Extending a lower bound as orbitals are added: two Si–H σ bonds and one Si–N σ bond of silylamine with its N–Si bond stretched to 2.95 Å

Silylamine (H₅NSi, SMILES N[SiH3]), with its N–Si bond stretched from 1.72 to 2.95 Å. Bond lengths in Å: Si–H5 1.46; Si–H6 1.47. We keep 6 electrons in 6 localized RHF/6-31G orbitals, and freeze the other 20. Filled in the mean field: 1 = σ(Si–H5), 2 = σ(Si–H6), 3 = σ(N–Si). Empty: 4 = σ*(N–Si), 5 = σ*(Si–H6), 6 = σ*(Si–H5).

Let a_p and b_p remove an up and a down electron from orbital p, and E_pq = a_p†a_q + b_p†b_q. Then H = Σ h_pq E_pq + ½ Σ (pq|rs) (E_pq E_rs − δ_qr E_ps) is defined by these rounded integrals, with h_pq = h_qp and (pq|rs) = (qp|rs) = (rs|pq). Any others are set to zero. That can drop small repulsion integrals, apart from their mean field, which we add to h. With that and the rounding, this H is only a model of the active space. Energies are in millihartree.
h11 = −2132, h22 = −2122, h33 = −1718, h44 = −1610, h55 = −1499, h66 = −1500, h12 = −88, h13 = −23, h14 = 15, h15 = −61, h16 = −48, h23 = −18, h24 = 13, h25 = −50, h26 = −61, h34 = 110, h35 = −32, h36 = −34, h45 = 42, h46 = 45, h56 = −65
(11|11) = 566, (11|22) = 276, (11|33) = 210, (11|44) = 276, (11|55) = 292, (11|66) = 499, (22|22) = 564, (22|33) = 209, (22|44) = 273, (22|55) = 494, (22|66) = 291, (33|33) = 484, (33|44) = 373, (33|55) = 223, (33|66) = 221, (44|44) = 362, (44|55) = 280, (44|66) = 280, (55|55) = 472, (55|66) = 300, (66|66) = 480
(12|12) = 8, (14|14) = 18, (15|15) = 17, (16|16) = 126, (24|24) = 18, (25|25) = 124, (26|26) = 17, (34|34) = 127, (35|35) = 12, (36|36) = 10, (45|45) = 20, (46|46) = 19, (56|56) = 19
(11|13) = −9, (11|16) = −84, (11|24) = 12, (11|25) = 45, (11|26) = 36, (11|34) = −61, (11|36) = 31, (11|45) = 20, (11|56) = 21, (22|12) = 9, (22|14) = 11, (22|15) = 36, (22|16) = 44, (22|23) = −11, (22|25) = −84, (22|34) = −62, (22|35) = 35, (22|45) = 9, (22|46) = 18, (22|56) = 22, (33|13) = 10, (33|14) = −19, (33|16) = 26, (33|23) = 10, (33|24) = −18, (33|25) = 27, (33|34) = 118, (33|35) = −23, (33|36) = −15, (33|45) = −31, (33|46) = −27, (44|12) = 9, (44|13) = 8, (44|14) = −8, (44|16) = 38, (44|25) = 38, (44|34) = 29, (44|35) = −8, (44|45) = −12, (44|46) = −12, (55|15) = 24, (55|16) = 42, (55|23) = −8, (55|25) = −77, (55|34) = −58, (55|35) = 29, (55|45) = 9, (55|46) = 10, (55|56) = 13, (66|16) = −79, (66|25) = 43, (66|26) = 25, (66|34) = −59, (66|36) = 26, (66|45) = 13, (66|56) = 13
(12|15) = 9, (12|16) = 11, (12|25) = 11, (12|26) = 9, (12|56) = 8, (13|14) = −9, (13|16) = 14, (13|46) = −8, (14|24) = 9, (14|46) = 16, (15|16) = 10, (15|25) = −8, (15|56) = 14, (16|25) = 9, (16|26) = −9, (16|34) = −13, (16|56) = −9, (23|24) = −9, (23|25) = 15, (23|45) = −9, (24|45) = 16, (25|26) = 11, (25|34) = −13, (25|35) = −8, (25|56) = −9, (26|56) = 13, (34|35) = −23, (34|36) = −17, (34|45) = −15, (34|46) = −12, (36|46) = −8

We have numbered the empty orbitals roughly in order of falling occupation, from a preliminary diagonalization of the whole active space. We begin with orbitals 1 to 4, dropping every term of H that has another, and then bring back the others one at a time. H, E₀, the operators and the sums over orbitals always refer to the orbitals kept so far.

E₀ is the lowest energy of this finite-basis H for 6 electrons with total spin 0. ⟨H⟩ is linear in the moments γ_pq = ⟨E_pq⟩ and Γ(pq|rs) = ⟨E_pq E_rs⟩ − δ_qr γ_ps, the spin-free one- and two-electron reduced density matrices (RDMs). As H is real, we can take the state to be real, with γ_pq = γ_qp and Γ(pq|rs) = Γ(rs|pq) = Γ(qp|sr). Minimizing ⟨H⟩ over all values of the moments that meet a chosen set of necessary conditions is a semidefinite program, and gives a lower bound (the variational 2-RDM method, or bootstrap).

Our operators are the excitations E_pq, the triplet excitations M_pq = √6 b_p†a_q, the singlet pairs S_pq = b_q a_p + b_p a_q, the triplet pairs T_pq = √6 a_q a_p, the hole pairs S† and T†, and c_p = √2 a_p and c†. The square roots only clear fractions. Averaging a state over all directions of its spin leaves γ and Γ unchanged, so we always do so, for trial states too. Then γ and Γ determine the averages of our operators' products. Normal ordering gives
⟨E_pq†E_rs⟩ = δ_pr γ_qs + Γ(qp|rs)
⟨M_pq†M_rs⟩ = 3δ_pr γ_qs − Γ(qp|rs) − 2Γ(qs|rp)
⟨S_pq†S_rs⟩ = Γ(pr|qs) + Γ(ps|qr)
⟨T_pq†T_rs⟩ = Γ(pr|qs) − Γ(ps|qr)
For holes, add 2δ_pq w_rs + 2δ_rs w_pq − δ_ps w_rq − δ_rq w_ps to each Γ(pq|rs), where w = δ − γ.

The N-representability conditions that we impose are:
- Sum rules, two for the number of electrons and one for the total spin: Σ γ_pp = 6, Σ_r Γ(pq|rr) = 5γ_pq and Σ_r Γ(pr|rq) = −γ_pq.
- Box bounds: 0 ≤ γ_pp ≤ 2, 0 ≤ Γ(pp|qq) ≤ 4, and any other γ is within ±1 and Γ within ±2.
- ⟨A†A⟩ ≥ 0 for each single operator A above.
- The square O†O has ⟨O†O⟩ ≥ 0 for every real combination O of the operators in a chosen basis, so that their moment matrix ⟨A†B⟩ is positive semidefinite. It has a block for each type of operator, and the constant 1 counts as type E. Complete blocks give the P (S, T), Q (S†, T†) and G (E, M) conditions. With only two holes, as at the start, Q alone would already be exact.

This H is small enough to diagonalize, so we do that first. To make a trial state, we take the main kets of the exact lowest state, and optimize and round their amplitudes. This trial state, which we don't normalize, gives an upper bound. In its kets, pq creates the singlet pair a_p†b_q† + a_q†b_p†, and pp creates a_p†b_p†.
ψ = 500|11 22 33⟩ − 120|11 22 44⟩ − 28|11 22 34⟩ − 7|11 23 44⟩ − 6|11 33 44⟩ − 6|22 33 44⟩ + 4|12 33 44⟩ − 3|13 22 44⟩
Its energy is U ≈ −7597.186, and its correlation energy, counted from its first ket, is 31. The orbitals hold 2.00, 2.00, 1.89 and 0.12 electrons, each rounded separately. By the gap we mean U minus the lower bound, and by a gain or loss a rise or fall of the lower bound. We also solve with complete blocks beforehand, and use that bound and E₀ to judge our progress and decide when to stop.

We start with the operators that come nearest to annihilating ψ, those whose ⟨A†A⟩ in ψ is under 0.2 times its average over all states with this number and spin:
Block E: E12, E13, E14, E21, E23, E24, E31, E32, E44
Block M: all but M31, M32, M34, M41, M42 and M43
Block S: S14, S24, S34, S44
Block S†: all but S33† and S44†
Block T: T14, T24, T34
Block c: c4
Block c†: c1†, c2†
The bound is then −7932.

At each step we look for single operators or small groups that would rule out the current minimizer, and shortlist them, mainly by cheap estimates that use ψ. We try each candidate by solving again, and keep the one that raises the bound most per operator. Those that we show or work through are picked afterwards: the winner, and a sample that favours large gains and violations. Choices are made before rounding, and ties or very near ties are broken arbitrarily. Gains, losses and computed bounds follow from the rounded gaps, so a very small gain or loss shows as zero. Moments, matrix entries, weights and other diagnostics are each rounded from unrounded values, so they can disagree in the last digits, or show as zero when small. Numbers are computed in floating point unless they are called proved. Proved bounds are rounded outwards, and the windows between them come from the printed numbers, as do percentages. By the minimizer we mean the optimal moments, taken near their analytic centre if they aren't unique.

In tables, O combines the new operators, and perhaps some already in the basis, so that its square has a negative average at the minimizer.

Steps 1 to 3, showing only what we keep:
step | gap | add | O | ⟨O†O⟩ | in ψ | gain
1 | 335 | S33 | S44 + 0.6 S33 | −3.4 | 0.49 | 178
2 | 156.6 | S44† | S44† + 0.9 S11† + 0.9 S22† | −12 | 3.6 | 125.4
3 | 31.2 | S33† | S33† + 0.5 S44† | −0.92 | 0.25 | 31.2

With 3 operators added, the gap is 0.028. We stop here, and accept this gap against the 0.018 that complete blocks would leave. We try removing each operator in turn, and drop 13 that add little. We keep these, with a gap of 0.028:
Complete blocks: S†
Block E: E12, E13, E14, E21, E23, E24, E31, E32, E44
Block M: M12, M13, M14, M22, M23, M24, M33, M44

The sum-of-squares certificate for the conditions that we chose, rounded to rational numbers and verified in exact arithmetic, proves E₀ ≥ −7597.214.

With the trial state, we have proved −7597.214 ≤ E₀ ≤ −7597.185, a window of 0.029, or 0.094% of ψ's correlation energy. Our earlier diagonalization gave E₀ ≈ −7597.204, so the lower bound is off by 0.010 and the upper by 0.019.

Now bring back orbital 5, σ*(Si–H6). That can lower E₀, so the last lower bound need not hold.

As before, we first diagonalize H, solve with complete blocks, and make a trial state:
ψ = 100|11 22 33⟩ − 25|11 22 44⟩ − 10|11 33 55⟩ − 6|11 22 34⟩ + 5|11 22 45⟩ + 2|11 44 55⟩ + |11 22 35⟩ − |11 22 55⟩ − |11 23 44⟩ − |11 23 55⟩ + |11 25 34⟩ − |11 33 44⟩ − |12 33 55⟩ − |22 33 44⟩ − |22 33 55⟩
Its energy is U ≈ −7614.037, and its correlation energy, counted from its first ket, is 48. The orbitals hold 2.00, 1.98, 1.87, 0.13 and 0.03 electrons, each rounded separately.

With the basis that we have, the bound is −11183.

The dual solution is a certificate: it writes ⟨H⟩ as the bound plus nonnegative terms, such as weighted squares. A term's slack is its value in ψ, so the slacks add up to the gap and show where the bound, or ψ, falls short. In a tight certificate, an operator's square can therefore have a large weight only if the operator nearly annihilates ψ. A certificate's split into squares isn't unique, so squares that we quote in different places can come from different splits.

No operator in the basis acts on the new orbital yet. So for as long as box bounds account for over 30% of the gap, we try whole classes of operators that do, and keep the class that gains most per operator if it closes at least a fifth of the gap. The gap is 3569.
Slack in each block or other part of the certificate, leaving out any that rounds to zero: box bounds 3520, single operators 6, E 3, M 3, S† 37.
Terms with most slack, taking at most one from each block: 188(2 − Γ(22|25)) has 376; 174(2 − Γ(25|55)) has 348.
The off-diagonal moments that lower the minimizer's energy most, relative to ψ, are Γ(22|25) = 2 (0.00 in ψ; coefficient −168 in ⟨H⟩, counting every term with this moment), Γ(25|55) = 2 (0.00 in ψ; coefficient −154 in ⟨H⟩), Γ(25|25) = −2 (−0.19 in ψ; coefficient 124 in ⟨H⟩) and Γ(33|34) = −0.97 (−0.11 in ψ; coefficient 236 in ⟨H⟩).
add | gain
E15, E25, E35, E45 | 1172
E15, E25, E35, E45, E51, E52, E53, E54, E55 | 2317
E51, E52, E53, E54 | 870
M15, M25, M35, M45 | 1968
M15, M25, M35, M45, M51, M52, M53, M54, M55 | 3201
M51, M52, M53, M54 | 1463
S15, S25, S35, S45, S55 | 784
S15†, S25†, S35†, S45†, S55† | 2948
T15, T25, T35, T45 | 4
T15†, T25†, T35†, T45† | 74
We keep S15†, S25†, S35†, S45† and S55†.

The gap is 621.
Slack by part: box bounds 457, single operators 4, M 1, S† 159.
Terms with most slack: the square of S45† + 0.87 S24† − 0.53 S44† − 0.42 S35† + … with weight 38 has 110; 50(2 − Γ(12|25)) has 100; 31(2 + Γ(34|53)) has 62.
Off the diagonal, the energy is lowered most by Γ(11|25) = −1.94 (0.00 in ψ; coefficient 90 in ⟨H⟩), Γ(15|22) = −1.94 (0.00 in ψ; coefficient 72 in ⟨H⟩) and Γ(22|35) = −1.91 (0.03 in ψ; coefficient 70 in ⟨H⟩).
add | gain
E15, E25, E35, E45 | 383
E15, E25, E35, E45, E51, E52, E53, E54, E55 | 583
E51, E52, E53, E54 | 308
M15, M25, M35, M45 | 483
M15, M25, M35, M45, M51, M52, M53, M54, M55 | 568
M51, M52, M53, M54 | 295
S15, S25, S35, S45, S55 | 82
T15, T25, T35, T45 | 1
T15†, T25†, T35†, T45† | 0
We keep M15, M25, M35 and M45.

The gap is 138.2.
Off the diagonal, the energy is lowered most by Γ(33|34) = −0.37 (−0.11 in ψ; coefficient 236 in ⟨H⟩), γ34 = −0.32 (−0.08 in ψ; coefficient 220 in ⟨H⟩) and Γ(25|34) = 2 (0.04 in ψ; coefficient −26 in ⟨H⟩).
add | gain
E15, E25, E35, E45 | 31.7
E15, E25, E35, E45, E51, E52, E53, E54, E55 | 116.2
E51, E52, E53, E54 | 64.9
M51, M52, M53, M54 | 80.3
M51, M52, M53, M54, M55 | 85.3
S15, S25, S35, S45, S55 | 16.2
T15, T25, T35, T45 | 1.0
T15†, T25†, T35†, T45† | 0.6
We keep M51, M52, M53 and M54.

If a square averages to −v at the minimizer, forcing it up to zero should raise the bound by about kv²/2, where k is its stiffness. A new operator often gains more than that, since it allows other squares too. One extra solve gives the stiffness of every square: 1/k = gᵀ(∇²Φ)⁻¹g, where g is the gradient of that average with respect to the independent moments, and Φ = −μ Σ log det is the interior-point solver's barrier, summed over the blocks and scalar inequalities, at the central path's point with μ = gap/200.

Step 1. The gap is 57.9. We try 31 candidates, and show 11.
Slack by part: box bounds 4, single operators 1, E 1, M 26, S† 26.
Terms with most slack: the square of M24 + 0.67 M23 + 0.22 M53 − 0.2 M44 + … with weight 54 has 15; the square of S25† − 0.85 S22† + 0.84 S23† + 0.37 S34† + … with weight 30 has 12; 2.1(2 + Γ(24|35)) has 4.1.
(a) The minimizer has Γ(24|35) = −2 (−0.02 in ψ; coefficient 0 in ⟨H⟩) and Γ(34|54) = 0.31 (0.00 in ψ; coefficient −30 in ⟨H⟩). For A = M34, B = M45 and C = M52,
⟨A†A⟩ = 3γ44 − 2Γ(33|44) − Γ(34|43) = 0.70
⟨A†B⟩ = −3Γ(34|54) = −0.94, ⟨B†B⟩ = 3γ55 − 2Γ(44|55) − Γ(45|54) = 0.03
⟨A†C⟩ = −2Γ(24|35) − Γ(25|34) = 2.48, ⟨B†C⟩ = −3Γ(25|45) = 0.26, ⟨C†C⟩ = 3γ22 − 2Γ(22|55) − Γ(25|52) = 5.52
So O = A + 0.9B − 0.4C has ⟨O†O⟩ = −2.3, against 1.4 in ψ.
Adding M34 would give the enlarged matrix the lowest eigenvalue −1.3, whose eigenvector's square has stiffness 15, which suggests a gain of 13. It gains 15.4.
(b) The minimizer has Γ(24|35) = −2 (−0.02 in ψ; coefficient 0 in ⟨H⟩) and Γ(25|34) = 1.52 (0.04 in ψ; coefficient −26 in ⟨H⟩). For A = T23† and B = T45†,
⟨A†A⟩ = 6 − 3γ22 − 3γ33 + Γ(22|33) − Γ(23|32) = 0.18
⟨A†B⟩ = Γ(24|35) − Γ(25|34) = −3.52, ⟨B†B⟩ = 6 − 3γ44 − 3γ55 + Γ(44|55) − Γ(45|54) = 4.71
So O = A + 0.5B has ⟨O†O⟩ = −2.2, against 1.3 in ψ.
Adding T23† and T45† would give eigenvalue −1.7 and stiffness 17, so we expect 25. They gain 16.6.
Gains from other candidates: E25 → 0.6; E35 and E42 → 20.5; E51 → 0.7; E53 → 23.6; M11 → 5.0; M31 → 1.0; M43 → 25.4; M55 → 5.0; T23 and T45 → 15.6.
We keep M43, which moves an electron from σ(N–Si) to σ*(N–Si) and flips its spin.

Step 2. The gap is 32.5. We try 31 candidates, and show 11.
Slack by part: single operators 0.8, E 0.5, M 20.0, S† 11.2.
Terms with most slack: the square of M24 + 0.81 M23 − 0.76 M25 − 0.38 M45 + … with weight 28 has 8; the square of S25† − 0.8 S22† + 0.59 S34† − 0.45 S35† + … with weight 68 has 6.
(a) The minimizer has Γ(24|35) = −0.60 (−0.02 in ψ; coefficient 0 in ⟨H⟩), γ33 = 1.76, γ44 = 0.28, Γ(24|42) = −0.22 and Γ(35|53) = −0.02. For O = E24 + 0.3 E53,
⟨O†O⟩ = [γ44 + Γ(24|42)] + 0.09[γ33 + Γ(35|53)] + 0.6Γ(24|35) = 0.060 + 0.157 − 0.360 = −0.143, against 0.16 in ψ.
Adding E53 would give eigenvalue −0.16 and stiffness 160, so we expect 2.0. It gains 4.1.
(b) The minimizer has Γ(25|55) = 0.11 (0.00 in ψ; coefficient −154 in ⟨H⟩), Γ(22|55) = 0.00, Γ(25|52) = 0.00 and Γ(55|55) = 0.03. For O = S25 − 0.9 S55,
⟨O†O⟩ = [Γ(22|55) + Γ(25|52)] + 1.62Γ(55|55) − 3.6Γ(25|55) = 0.00 + 0.05 − 0.40 = −0.35, against 0.038 in ψ.
Adding S25 and S55 would give eigenvalue −0.18 and stiffness 140, so we expect 2.3. They gain 6.1.
(c) The minimizer has Γ(34|54) = 0.10 (0.00 in ψ; coefficient −30 in ⟨H⟩) and γ45 = −0.11 (−0.02 in ψ; coefficient 84 in ⟨H⟩). For A = M35, B = M45 and C = M34,
⟨A†A⟩ = 3γ55 − 2Γ(33|55) − Γ(35|53) = 0.05
⟨A†B⟩ = −2Γ(34|55) − Γ(35|54) = −0.01, ⟨B†B⟩ = 3γ55 − 2Γ(44|55) − Γ(45|54) = 0.02
⟨A†C⟩ = 3γ45 − 2Γ(33|45) − Γ(34|53) = −0.34, ⟨B†C⟩ = −3Γ(34|54) = −0.29, ⟨C†C⟩ = 3γ44 − 2Γ(33|44) − Γ(34|43) = 0.62
So O = A + B + 0.7C has ⟨O†O⟩ = −0.53, against 0.17 in ψ.
Adding M34 would give eigenvalue −0.37 and stiffness 40, so we expect 2.7. It gains 6.5.
Gains from other candidates: E34 → 0.3; E51 → 1.2; E54 → 1.2; M32 → 2.2; M41 → 1.1; M55 → 3.7; T24 and T25 → 3.3; T12†, T24† and T35† → 3.2.
We keep M34, which moves an electron from σ*(N–Si) to σ(N–Si) and flips its spin. To see why M34 and M43 go together, note that M34|11 22 44⟩ = −M43|11 22 33⟩. These kets have amplitudes −25 and 100 in ψ, so they cancel in M34 − 0.25 M43. Its square averages to 0.015 in ψ, against 0.36 for M34 alone. The new certificate has M34 in the square of M34 + 0.99 M35 − 0.61 M44 − 0.3 M43 + …, with weight 12, and its cross terms with M34 supply 72 of the coefficient 84 of γ45 in ⟨H⟩.

Steps 3 to 7, showing only what we keep:
step | gap | add | O | ⟨O†O⟩ | in ψ | gain
3 | 26.01 | M42 | M35 + 0.3 M34 + 0.2 M42 | −0.13 | 0.20 | 4.71
4 | 21.30 | E53 | E24 + 0.3 E53 | −0.087 | 0.16 | 2.30
5 | 19.00 | S22, S25, S55 | S55 − 0.8 S25 + 0.2 S22 | −0.19 | 0.049 | 3.63
6 | 15.37 | E25, E34, E43, E52 | E25 − 0.9 E34 − 0.4 E43 + 0.3 E52 | −0.61 | 0.13 | 6.37
7 | 9.00 | E22, E33, E54, E55 | E55 + 0.8 E22 − 0.8 E33 − 0.8 E44 + 0.5 E54 | −0.093 | 0.0079 | 4.22

With 28 operators added, the gap is 4.78. We stop here to keep the program small. We try removing each operator in turn, and drop E13, E31, S22, S25 and S55, which add little. The gap is then 4.90.

The sum-of-squares certificate for the conditions that we chose, rounded to rational numbers and verified in exact arithmetic, proves E₀ ≥ −7618.94.

With the trial state, we have proved −7618.94 ≤ E₀ ≤ −7614.03, a window of 4.91, or 10% of ψ's correlation energy. Our earlier diagonalization gave E₀ ≈ −7614.70, so the lower bound is off by 4.24 and the upper by 0.67.

Now bring back orbital 6, σ*(Si–H5).

As before, we first diagonalize H, solve with complete blocks, and make a trial state:
ψ = 200|11 22 33⟩ − 52|11 22 44⟩ − 20|11 33 55⟩ − 20|22 33 66⟩ − 13|11 22 34⟩ + 10|11 22 45⟩ + 7|11 22 46⟩ + 5|11 44 55⟩ + 5|22 44 66⟩ + 2|11 22 35⟩ + 2|11 22 36⟩ − 2|11 22 55⟩ − 2|11 23 44⟩ − 2|11 23 55⟩ + 2|11 25 34⟩ − 2|11 33 44⟩ − 2|11 33 56⟩ − 2|11 33 66⟩ + 2|12 33 44⟩ − 2|12 33 55⟩ − 2|12 33 66⟩ + 2|16 22 34⟩ − 2|22 33 44⟩ − 2|22 33 55⟩ − 2|22 33 56⟩ + 2|33 55 66⟩ − |11 22 56⟩ + |11 34 55⟩ − |16 25 33⟩ + |22 34 66⟩
Its energy is U ≈ −7630.252, and its correlation energy, counted from its first ket, is 64. The orbitals hold 1.98, 1.98, 1.85, 0.14, 0.03 and 0.02 electrons.

With the basis that we have, the bound is −11846.

The gap is 4216.
Terms with most slack: 209(2 − Γ(11|16)) has 418; 199(2 − Γ(16|66)) has 398; 126(2 + Γ(16|16)) has 227.
Off the diagonal, the energy is lowered most by Γ(11|16) = 2 (0.00 in ψ; coefficient −168 in ⟨H⟩), Γ(16|66) = 2 (0.00 in ψ; coefficient −158 in ⟨H⟩) and Γ(16|16) = −2 (−0.20 in ψ; coefficient 126 in ⟨H⟩).
add | gain
E16, E26, E36, E46, E56 | 1817
E16, E26, E36, E46, E56, E61, E62, E63, E64, E65, E66 | 3202
E61, E62, E63, E64, E65 | 1546
M16, M26, M36, M46, M56 | 2388
M16, M26, M36, M46, M56, M61, M62, M63, M64, M65, M66 | 3693
M61, M62, M63, M64, M65 | 2212
S16, S26, S36, S46, S56, S66 | 665
S16†, S26†, S36†, S46†, S56†, S66† | 3266
T16, T26, T36, T46, T56 | 11
T16†, T26†, T36†, T46†, T56† | 5
We keep S16†, S26†, S36†, S46†, S56† and S66†.

The gap is 950.
Terms with most slack: the square of S46† + 0.98 S14† − 0.87 S11† − 0.71 S66† + … with weight 16 has 71; 36(2 + Γ(22|46)) has 71; 26(2 − Γ(12|61)) has 52.
Off the diagonal, the energy is lowered most by Γ(16|22) = −1.88 (0.00 in ψ; coefficient 88 in ⟨H⟩), Γ(11|26) = −2 (0.00 in ψ; coefficient 72 in ⟨H⟩), Γ(16|55) = −1.57 (0.00 in ψ; coefficient 84 in ⟨H⟩) and Γ(11|36) = −2 (0.03 in ψ; coefficient 62 in ⟨H⟩).
add | gain
E16, E26, E36, E46, E56 | 741
E16, E26, E36, E46, E56, E61, E62, E63, E64, E65, E66 | 896
E61, E62, E63, E64, E65 | 620
M16, M26, M36, M46, M56 | 707
M16, M26, M36, M46, M56, M61, M62, M63, M64, M65, M66 | 878
M61, M62, M63, M64, M65 | 437
S16, S26, S36, S46, S56, S66 | 124
T16, T26, T36, T46, T56 | 11
T16†, T26†, T36†, T46†, T56† | 0
We keep E16, E26, E36, E46 and E56.

Step 1. The gap is 209.4. We try 30 candidates, and show 13.
Slack by part: box bounds 1, single operators 4, E 26, M 5, S† 173.
Terms with most slack: the square of S16† − 0.72 S11† − 0.6 S66† − 0.28 S22† + … with weight 44 has 64; the square of E16 + 0.32 E25 − 0.28 E22 − 0.26 E43 + … with weight 51 has 14.
(a) The minimizer has Γ(16|66) = 0.63 (0.00 in ψ; coefficient −158 in ⟨H⟩), Γ(11|66) = 0, Γ(16|61) = 0 and Γ(66|66) = 0. For O = S16 − S66,
⟨O†O⟩ = [Γ(11|66) + Γ(16|61)] + 2Γ(66|66) − 4Γ(16|66) = 0.00 + 0.00 − 2.52 = −2.52, against 0.04 in ψ.
Adding S16 and S66 would give eigenvalue −1.3 and stiffness 170, so we expect 144. They gain 90.8.
(b) The minimizer has Γ(15|56) = −0.33 (0.00 in ψ; coefficient 28 in ⟨H⟩), Γ(11|55) = 0.10, Γ(15|51) = 0.02, Γ(16|55) = −0.03, Γ(55|66) = 0.11 and Γ(56|65) = −0.11. For O = S56 + 0.8 S15,
⟨O†O⟩ = [Γ(55|66) + Γ(56|65)] + 0.64[Γ(11|55) + Γ(15|51)] + 1.6[Γ(15|56) + Γ(16|55)] = 0.00 + 0.08 − 0.58 = −0.50, against 0.017 in ψ.
Adding S15 and S56 would give eigenvalue −0.31 and stiffness 350, so we expect 17. They gain 14.4.
Gains from other candidates: the constant → 120.0; E13 → 8.9; E41 → 4.0; E51 → 1.9; E66 → 95.9; M56 → 18.5; M56 and M65 → 25.0; M64 → 9.0; M66 → 16.2; S44, S55 and S66 → 23.1; S55 and S66 → 13.7.
We keep the constant.

Step 2. The gap is 89.4. We try 30 candidates, and show 9.
Slack by part: single operators 4, E 17, M 5, S† 63.
Terms with most slack: the square of S11† + 0.53 S66† + 0.37 S25† + 0.34 S22† + … with weight 46 has 45.
(a) The minimizer has Γ(35|66) = 0.33 (0.00 in ψ; coefficient 0 in ⟨H⟩), Γ(33|66) = 0.10, Γ(36|63) = −0.02, Γ(36|65) = 0.01, Γ(55|66) = 0.04 and Γ(56|65) = −0.02. For O = T56 − 0.9 T36,
⟨O†O⟩ = [Γ(55|66) − Γ(56|65)] + 0.81[Γ(33|66) − Γ(36|63)] − 1.8[Γ(35|66) − Γ(36|65)] = 0.06 + 0.10 − 0.58 = −0.42, against 0.048 in ψ.
Adding T36 and T56 would give eigenvalue −0.24 and stiffness 61, so we expect 1.8. They gain 2.4.
(b) The minimizer has Γ(11|36) = 0.125 (0.03 in ψ; coefficient 62 in ⟨H⟩), Γ(22|36) = −0.006 (0.028 in ψ; coefficient 0 in ⟨H⟩), γ11 = 1.87, γ22 = 1.95, γ66 = 0.058, Γ(11|11) = 1.86, Γ(11|22) = 3.693, Γ(22|22) = 1.94 and Γ(36|63) = −0.021. For O = E36 − 0.5 E11 + 0.5 E22,
⟨O†O⟩ = [γ66 + Γ(36|63)] + 0.25[γ11 + Γ(11|11)] + 0.25[γ22 + Γ(22|22)] − Γ(11|36) + Γ(22|36) − 0.5Γ(11|22) = 0.037 + 0.933 + 0.973 − 0.125 − 0.006 − 1.847 = −0.035, against 0.024 in ψ.
Adding E11 would give eigenvalue −0.10 and stiffness 200, so we expect 1.0. It gains 10.4.
(c) The minimizer has Γ(16|16) = −0.46 (−0.20 in ψ; coefficient 126 in ⟨H⟩), γ46 = −0.093 (−0.02 in ψ; coefficient 90 in ⟨H⟩), γ44 = 0.27, Γ(14|16) = 0.01, Γ(14|41) = −0.17, Γ(14|61) = 0.034 and Γ(16|61) = 0.008. For O = E16 + 0.4 E14 + 0.2 E61,
⟨O†O⟩ = [γ66 + Γ(16|61)] + 0.16[γ44 + Γ(14|41)] + 0.04[γ11 + Γ(16|61)] + 0.8[γ46 + Γ(14|61)] + 0.4Γ(16|16) + 0.16Γ(14|16) = 0.066 + 0.016 + 0.075 − 0.047 − 0.184 + 0.002 = −0.072, against 0.022 in ψ.
Adding E61 would give eigenvalue −0.13 and stiffness 430, so we expect 3.6. It gains 17.3.
Gains from other candidates: E64 → 12.4; E65 → 12.9; M46 and M64 → 14.1; M56 and M65 → 14.1; M66 → 11.0; S44, S55 and S66 → 16.3.
We keep E61, which moves an electron from σ(Si–H5) to σ*(Si–H5). Note that E16|22 33 66⟩ = E61|11 22 33⟩. These kets have amplitudes −20 and 200 in ψ, so they cancel in E16 + 0.1 E61. Its square averages to 0.0014 in ψ, against 0.021 for E16 alone. The new certificate has E61 in the square of E16 + 0.58 E44 + 0.16 E61 − 2.25 + …, with weight 180, and its cross terms with E61 supply 58 of the coefficient 126 of Γ(16|16) in ⟨H⟩.

Step 3. The gap is 72.1. We try 30 candidates, and show 7.
Off the diagonal, the energy is lowered most by Γ(46|46) = −1.31 (0.00 in ψ; coefficient 19 in ⟨H⟩), Γ(56|56) = −1.16 (0.00 in ψ; coefficient 19 in ⟨H⟩) and γ56 = 0.09 (0.01 in ψ; coefficient −130 in ⟨H⟩).
add | lowest eigenvector of the enlarged matrix | eigenvalue −v | eigenvector's square in ψ | k | kv²/2 | gain
E45 | 0.7 E45 − 0.6 E46 + 0.3 E56 − 0.3 E36 + … | −0.62 | 0.017 | 10 | 1.9 | 3.6
E64 | 0.7 E64 + 0.7 E46 − 0.2 E54 + 0.1 E56 + … | −1.3 | 0.09 | 15 | 13 | 12.7
E65 | 0.7 E65 + 0.7 E56 + 0.1 E46 + 0.1 E54 + … | −1.2 | 0.04 | 21 | 15 | 13.8
M56, M65 | 0.7 M56 − 0.7 M65 + 0.2 M54 − 0.2 M45 + … | −3.7 | 0.09 | 2.2 | 15 | 16.6
M65 | 0.7 M65 + 0.5 M44 − 0.4 M54 + 0.2 M34 + … | −1.3 | 0.10 | 2.2 | 1.9 | 3.1
S44, S55, S66 | 0.7 S66 + 0.5 S44 + 0.5 S55 | −3.4 | 0.11 | 8.2 | 47 | 22.3
S44, S66 | 0.7 S66 + 0.7 S44 | −2.5 | 0.14 | 3.9 | 12 | 8.9
We keep E65, which moves an electron from σ*(Si–H6) to σ*(Si–H5). Since E65 takes an electron from the nearly empty σ*(Si–H6), it nearly annihilates ψ, and its square averages to only 0.026 there. The new certificate has E65 in the square of E55 + 0.97 E22 + 0.66 E56 + 0.41 E65 − 2.32 + …, with weight 27, and its cross terms with E65 supply 14 of the coefficient 19 of Γ(56|56) in ⟨H⟩.

Steps 4 to 14, showing only what we keep:
step | gap | add | O | ⟨O†O⟩ | in ψ | gain
4 | 58.3 | E64 | E46 + E64 | −3.4 | 0.17 | 22.0
5 | 36.3 | E15 | E15 + 0.9 E56 | −0.35 | 0.020 | 10.6
6 | 25.72 | E35 | E35 − 0.9 E46 | −0.26 | 0.024 | 5.97
7 | 19.75 | M55 | M55 + 0.3 M54 | −0.059 | 0.0084 | 2.06
8 | 17.69 | M11 | M11 + 0.9 M22 | −0.045 | 0.0033 | 1.74
9 | 15.95 | E11 | E56 + 0.6 E65 + 0.4 E21 + 0.37 E11 + 0.2 E54 − 0.74 | −0.0080 | 0.038 | 1.34
10 | 14.61 | M16 | M16 + 0.8 M34 − 0.8 M44 − 0.3 M43 | −0.23 | 0.10 | 1.00
11 | 13.61 | E45 | E36 − E45 | −0.19 | 0.032 | 0.93
12 | 12.68 | E62 | E16 − E25 − 0.1 E52 + 0.1 E61 − 0.05 E62 | −0.0044 | 0.0035 | 0.75
13 | 11.93 | M61 | M16 + 0.5 M33 − 0.1 M61 | −0.025 | 0.0084 | 0.74
14 | 11.19 | E31 | E46 − 0.7 E24 − 0.7 E45 + 0.6 E23 − 0.6 E31 | −0.029 | 0.073 | 0.60

With 25 operators added, the gap is 10.59. We stop here to keep the program small. We try removing each operator in turn, and drop M14, M15, M35, M42, M53 and S26†, which add little. The gap is then 11.21.

The sum-of-squares certificate for the conditions that we chose, rounded to rational numbers and verified in exact arithmetic, proves E₀ ≥ −7641.47. These are some of its main squares:
weight | operator | slack
356 | E55 + 0.96 E22 + 0.5 E44 − 3.03 + … | 0.9
232 | E16 + 0.15 E44 + 0.13 E33 − 0.34 + … | 0.6
221 | E25 + 0.17 E44 + 0.15 E33 − 0.4 + … | 0.5
133 | E33 + 0.9 E44 + 0.5 E34 − 2.17 + … | 0.6
88 | S33† + 0.27 S44† − 0.12 S45† − 0.09 S46† + … | 0.8
The sum E22 + E55 counts the electrons in σ(Si–H6) and σ*(Si–H6) together, and that number fluctuates much less than its parts: its variance is 0.0074 in ψ, against 0.046 for E55 alone.

With the trial state, we have proved −7641.47 ≤ E₀ ≤ −7630.25, a window of 11.22, or 18% of ψ's correlation energy. Our earlier diagonalization gave E₀ ≈ −7631.31, so the lower bound is off by 10.16 and the upper by 1.06.

Here is a summary, with the gaps that complete blocks would leave, alone and with the T1 and T2 conditions (⟨O†O + OO†⟩ ≥ 0 for every cubic O):
orbitals | operators kept | gap | with P, Q and G | with T1 and T2 too
4 | 27 | 0.028 | 0.018 | 0.018
5 | 50 | 4.90 | 1.339 | 0.666
6 | 69 | 11.21 | 4.77 | 1.086